A two-electron ZnSe quantum dot in a magnetic field

Two electrons move in a continuous plane with ħω₀ = 3 meV of parabolic confinement and a perpendicular field of 0.9 T. ZnSe is modelled by one band with m* = 0.16, dielectric constant 9 and |g*| = 1.1, taking 1 hartree = 27211.4 meV and μ_B = 0.057884 meV/T as exact. Is the ground state a singlet or a triplet?

Bounds on ε, on energies and on the fields at which levels change order are rounded outwards (lower ones down, upper ones up). Percentages come from the printed bounds.

In meV, ½ħω_c = 0.057884 × 0.9/0.16 = 0.32560, ħω = √(3² + 0.32560²) = 3.0176, and the effective hartree is 27211.4 × 0.16/9² = 53.751. So the relative motion is p² + r²/4 + λ/r with λ = √(53.751/3.0176) = 4.2205. If λ/r raises its lowest level of angular momentum m by ε, the energy is 3.0176(2 + m + ε) − 0.32560m, less 1.1 × 0.057884 × 0.9 = 0.05731 for the triplets of odd m. Only m ≥ 0 can win.

In the free state, Bazley gives ε ≥ min(λ/⟨r⟩, 2), and first order ε ≤ λ⟨r⟩/(2m + 1). The tangent 1/r ≥ 3/2a − r²/2a³ leaves an oscillator.
m | ⟨r⟩ | Bazley | a | tangent | first order
0 | √(π/2) | 2.000 | 2.2 | 2.8776 + 1(√0.2073 − 1), so 2.332 | 5.290
1 | (3/2)√(π/2) | 2.000 | 2.5 | 2.5323 + 2(√0.4598 − 1), so 1.888 | 2.645
2 | (15/8)√(π/2) | 1.795 | 2.8 | 2.2610 + 3(√0.6155 − 1), so 1.614 | 1.984

Now let f be that state times n powers of r. Rayleigh–Ritz gives upper bounds, and the inner projection λ/r ≥ λ|g⟩⟨g|r|g⟩⁻¹⟨g|, on the functions g = (free Hamiltonian − energy)f, gives lower ones.
m | at λ = 0 | simple bounds | n = 8
0 | 6.035 | [13.072, 21.999] | [14.96037, 14.96038]
1 | 8.670 | [14.705, 16.652] | [15.36873, 15.36874]
2 | 11.419 | [16.835, 17.407] | [16.89689, 16.89690]
The tangent at a = 3.1 puts m = 3 above 18.364 even with the Zeeman term, and rises by about 2.2 for each further m. So the ground state is the m = 0 singlet, with the m = 1 triplet 0.40835 to 0.40837 meV higher. Of the listed m, the simple bounds would leave m = 0 and 1 open.

The first five m have these energies at other fields, where a higher m may lie lower.
B (T) | ħω | λ | m = 0 | m = 1 | m = 2 | m = 3 | m = 4
0 | √(9 + 0²) = 3.000 | 4.233 | [14.891, 14.892] | [15.676, 15.677] | [17.460, 17.461] | [19.705, 19.706] | [22.187, 22.188]
0.225 | √(9 + 0.08140²) = 3.001 | 4.232 | [14.895, 14.896] | [15.585, 15.586] | [17.303, 17.304] | [19.453, 19.454] | [21.869, 21.870]
0.45 | √(9 + 0.1628²) = 3.004 | 4.230 | [14.908, 14.909] | [15.503, 15.504] | [17.156, 17.157] | [19.214, 19.215] | [21.565, 21.566]
1.35 | √(9 + 0.48840²) = 3.0395 | 4.205 | [15.045, 15.046] | [15.270, 15.271] | [16.680, 16.681] | [18.384, 18.385] | [20.499, 20.500]
1.8 | √(9 + 0.6512²) = 3.070 | 4.184 | [15.164, 15.165] | [15.208, 15.209] | [16.505, 16.506] | [18.044, 18.045] | [20.052, 20.053]
2.7 | √(9 + 0.9768²) = 3.155 | 4.128 | [15.495, 15.496] | [15.186, 15.187] | [16.277, 16.278] | [17.504, 17.505] | [19.321, 19.322]

These selected pairs of levels provably change order:
m | n | between (T) | width/upper end | time
0 and 1 | 2 | not resolved | – | –
0 and 1 | 3 | 1.885 and 1.933 | 2.5% | 0.33 s
0 and 1 | 4 | 1.91023 and 1.91024 | 0.00052% | 0.22 s
1 and 3 | 8 | 8.30675 and 8.30676 | 0.00012% | 0.32 s
1 and 2 | 8 | 10.74306 and 10.74307 | 9.3×10⁻⁵% | 0.30 s